Onsager's bound for Np⁴¹⁺

In atomic units and in the continuum, 52 electrons around a fixed charge 93 have H = Σ (pᵢ²/2 − 93/rᵢ) + Σ 1/rᵢⱼ, with 1326 pairs. Bound the lowest energy E.

Final and intermediate bounds are rounded outwards (lower ones down, upper ones up), with their coefficients rounded in the safe direction. Gaps and percentages come from the printed numbers.

1. Bare shells. The repulsion is positive and can be dropped. The levels −8649/(2n²), with 2n² places each, fill as 2, 8, 18, 24, so E ≥ −(8649/2)·(2 + 8/4 + 18/9 + 24/16) = −129735/4 ≥ −32440.

2. Screened shells. Let v = δ/(e^(δr) − 1). Lowering the centrifugal 1/r² to v² + δv makes −93v solvable (Eckart), with levels −(93/n − nδ/2)²/2 for all ℓ < n. Once n²δ ≥ 186 a level counts as 0, which is higher. Their filled sum is at least
S = −(93 − δ/2)² − 4(93/2 − δ)² − 9(31 − 3δ/2)² − 12(93/4 − 2δ)² = −129735/4 + 2418δ − 145δ²/2.
A cloud with potential Q(1/r − v) turns p²/2 − 93/r into Q/93 of the screened operator plus 1 − Q/93 of the bare one, and each is filled separately.

3. Onsager's inequality. The kernel (1 − e^(−μr))/r < 1/r is positive definite, and completing its square about a potential u(r)/r with u(0) = 0 gives Σ 1/rᵢⱼ ≥ Σ u(rᵢ)/rᵢ − ½∫(u′² + u″²/μ²)dr − 26μ. For u = Q(1 − rv) the integral term is Q²(δ + δ³/(5μ²))(15 − π²)/36, and (15 − π²)/36 < 1/7. The best μ/δ is near (Q²/455)^(1/3). Here and below, the rows show the best Q from a scan of integers, and a few others.
Q = 26, μ = 1.1δ: E ≥ (26/93)S − (67/93)·32440 − (676/7 + 676/(35·1.1²) + 52·1.1/2)δ ≥ −32440 + 534.8δ − 20.27δ², at least −28920 for δ = 13.
Q = 39, μ = 1.5δ: E ≥ (13/31)S − (18/31)·32440 − (1521/7 + 1521/(35·1.5²) + 52·1.5/2)δ ≥ −32440 + 738.4δ − 30.41δ², at least −27960 for δ = 12.
Q = 52, μ = 1.8δ: E ≥ (52/93)S − (41/93)·32440 − (2704/7 + 2704/(35·1.8²) + 52·1.8/2)δ ≥ −32440 + 895.0δ − 40.54δ², at least −27510 for δ = 11.
Q = 60, μ = 2δ: E ≥ (20/31)S − (11/31)·32440 − (3600/7 + 3600/(35·2²) + 52·2/2)δ ≥ −32440 + 968δ − 46.78δ², at least −27440 for δ = 10.

4. A trial state. For this bound, take the filling 1s² 2p⁶ 2s² 3d¹⁰ 3s² 3p⁶ 4f¹⁴ 4s² 4p⁶ 4d², which needn't be the atom's own. Average over determinants and drop exchange. By Newton's theorem each pair repels by at most ⟨1/r⟩ of its later member, so each subshell sees a point charge Z* and can be hydrogenic. Within a nodeless one there is a further factor 1 − C(4n, 2n)/16ⁿ, at most 5/8 for 1s, 0.73 for 2p, 0.78 for 3d and 0.81 for 4f. Some combination of hydrogenic 3d and 4d is orthogonal to the 3d already chosen, and serves as 4d with energy at most −Z*²/32; likewise for 2s, 3s, 3p, 4s and 4p.
1s²: Z* = 93 − 5/16 = 92.6875, energy −2·92.6875²/2 ≤ −8590
2p⁶: Z* = 93 − 2 − 2.5·0.73 = 89.175, energy −6·89.175²/8 ≤ −5964
2s²: Z* = 93 − 8 − 0.5 = 84.5, energy −2·84.5²/8 ≤ −1785
3d¹⁰: Z* = 93 − 10 − 4.5·0.78 = 79.49, energy −10·79.49²/18 ≤ −3510
3s²: Z* = 93 − 20 − 0.5 = 72.5, energy −2·72.5²/18 ≤ −584
3p⁶: Z* = 93 − 22 − 2.5 = 68.5, energy −6·68.5²/18 ≤ −1564
4f¹⁴: Z* = 93 − 28 − 6.5·0.81 = 59.735, energy −14·59.735²/32 ≤ −1561
4s²: Z* = 93 − 42 − 0.5 = 50.5, energy −2·50.5²/32 ≤ −159
4p⁶: Z* = 93 − 44 − 2.5 = 46.5, energy −6·46.5²/32 ≤ −405
4d²: Z* = 93 − 50 − 0.5 = 42.5, energy −2·42.5²/32 ≤ −112
The sum is −24234, and rounding up, E ≤ −24230.

Result: −27440 ≤ E ≤ −24230. Relative to the trial state's total binding, 24230, the gaps are 33.9% (no repulsion) and 13.2% (Onsager). Screening with Q = 60 closes 60.9% of the first gap.

Uncertified slack: at Q = 60 and δ = 10 the true one-particle levels are 1s² −4033, 2s² −813, 2p⁶ −808, 3s² −252, 3p⁶ −247, 3d¹⁰ −237, 4s² −92, 4p⁶ −88, 4d¹⁰ −81, 4f⁶ −68. They sum to about −20826, against (20/31)S − (11/31)·32440 ≈ −21513, so step 2 loses 687. A numerical mean field with exchange gives −25357, which is 1127 below the trial bound. That leaves 1396 of the gap 3210 to Onsager's step and that estimate's own error.

Rescaling step 1 shows that a state with kinetic energy T has a nuclear attraction of at most 2√(32440T). In the state of energy E, T = −E ≥ 24230 by the virial theorem, and the repulsion is the attraction less 2T. That falls with T here, so ⟨Σ 1/rᵢⱼ⟩ ≤ 2√(32440·24230) − 2·24230 ≤ 7620.

Second case. Onsager's bound for No⁵⁰⁺. 52 electrons around a fixed charge 102 have H = Σ (pᵢ²/2 − 102/rᵢ) + Σ 1/rᵢⱼ, with 1326 pairs.

1. Bare shells. The levels −5202/n², with 2n² places each, fill as 2, 8, 18, 24, so E ≥ −5202·(2 + 8/4 + 18/9 + 24/16) ≥ −39020.

2. Screened shells. Their filled sum is at least
S = −(102 − δ/2)² − 4(51 − δ)² − 9(34 − 3δ/2)² − 12(51/2 − 2δ)² = −39015 + 2652δ − 145δ²/2.

3. Onsager's inequality. The kernel (1 − e^(−μr))/r < 1/r is positive definite, and completing its square about a potential u(r)/r with u(0) = 0 gives Σ 1/rᵢⱼ ≥ Σ u(rᵢ)/rᵢ − ½∫(u′² + u″²/μ²)dr − 26μ. The best μ/δ is near (Q²/455)^(1/3).
Q = 26, μ = 1.1δ: E ≥ (13/51)S − (38/51)·39020 − (676/7 + 676/(35·1.1²) + 52·1.1/2)δ ≥ −39020 + 534.8δ − 18.49δ², at least −35160 for δ = 14.
Q = 39, μ = 1.5δ: E ≥ (13/34)S − (21/34)·39020 − (1521/7 + 1521/(35·1.5²) + 52·1.5/2)δ ≥ −39020 + 738.4δ − 27.73δ², at least −34110 for δ = 13.
Q = 52, μ = 1.8δ: E ≥ (26/51)S − (25/51)·39020 − (2704/7 + 2704/(35·1.8²) + 52·1.8/2)δ ≥ −39020 + 895.0δ − 36.97δ², at least −33610 for δ = 12.
Q = 60, μ = 2δ: E ≥ (10/17)S − (7/17)·39020 − (3600/7 + 3600/(35·2²) + 52·2/2)δ ≥ −39020 + 968δ − 42.65δ², at least −33540 for δ = 11.

4. A trial state.
1s²: Z* = 102 − 5/16 = 101.6875, energy −2·101.6875²/2 ≤ −10340
2p⁶: Z* = 102 − 2 − 2.5·0.73 = 98.175, energy −6·98.175²/8 ≤ −7228
2s²: Z* = 102 − 8 − 0.5 = 93.5, energy −2·93.5²/8 ≤ −2185
3d¹⁰: Z* = 102 − 10 − 4.5·0.78 = 88.49, energy −10·88.49²/18 ≤ −4350
3s²: Z* = 102 − 20 − 0.5 = 81.5, energy −2·81.5²/18 ≤ −738
3p⁶: Z* = 102 − 22 − 2.5 = 77.5, energy −6·77.5²/18 ≤ −2002
4f¹⁴: Z* = 102 − 28 − 6.5·0.81 = 68.735, energy −14·68.735²/32 ≤ −2066
4s²: Z* = 102 − 42 − 0.5 = 59.5, energy −2·59.5²/32 ≤ −221
4p⁶: Z* = 102 − 44 − 2.5 = 55.5, energy −6·55.5²/32 ≤ −577
4d²: Z* = 102 − 50 − 0.5 = 51.5, energy −2·51.5²/32 ≤ −165
The sum is −29872, and rounding up, E ≤ −29870.

Result: −33540 ≤ E ≤ −29870. Relative to the trial state's total binding, 29870, the gaps are 30.6% (no repulsion) and 12.3% (Onsager). Screening with Q = 60 closes 59.9% of the first gap.

Uncertified slack: at Q = 60 and δ = 11 the true one-particle levels are 1s² −4881, 2s² −1006, 2p⁶ −1000, 3s² −326, 3p⁶ −321, 3d¹⁰ −310, 4s² −128, 4p⁶ −124, 4d¹⁰ −116, 4f⁶ −102. They sum to about −26224, against (10/17)S − (7/17)·39020 ≈ −27017, so step 2 loses 793. A numerical mean field with exchange gives −31166, which is 1296 below the trial bound. That leaves 1581 of the gap 3670 to Onsager's step and that estimate's own error.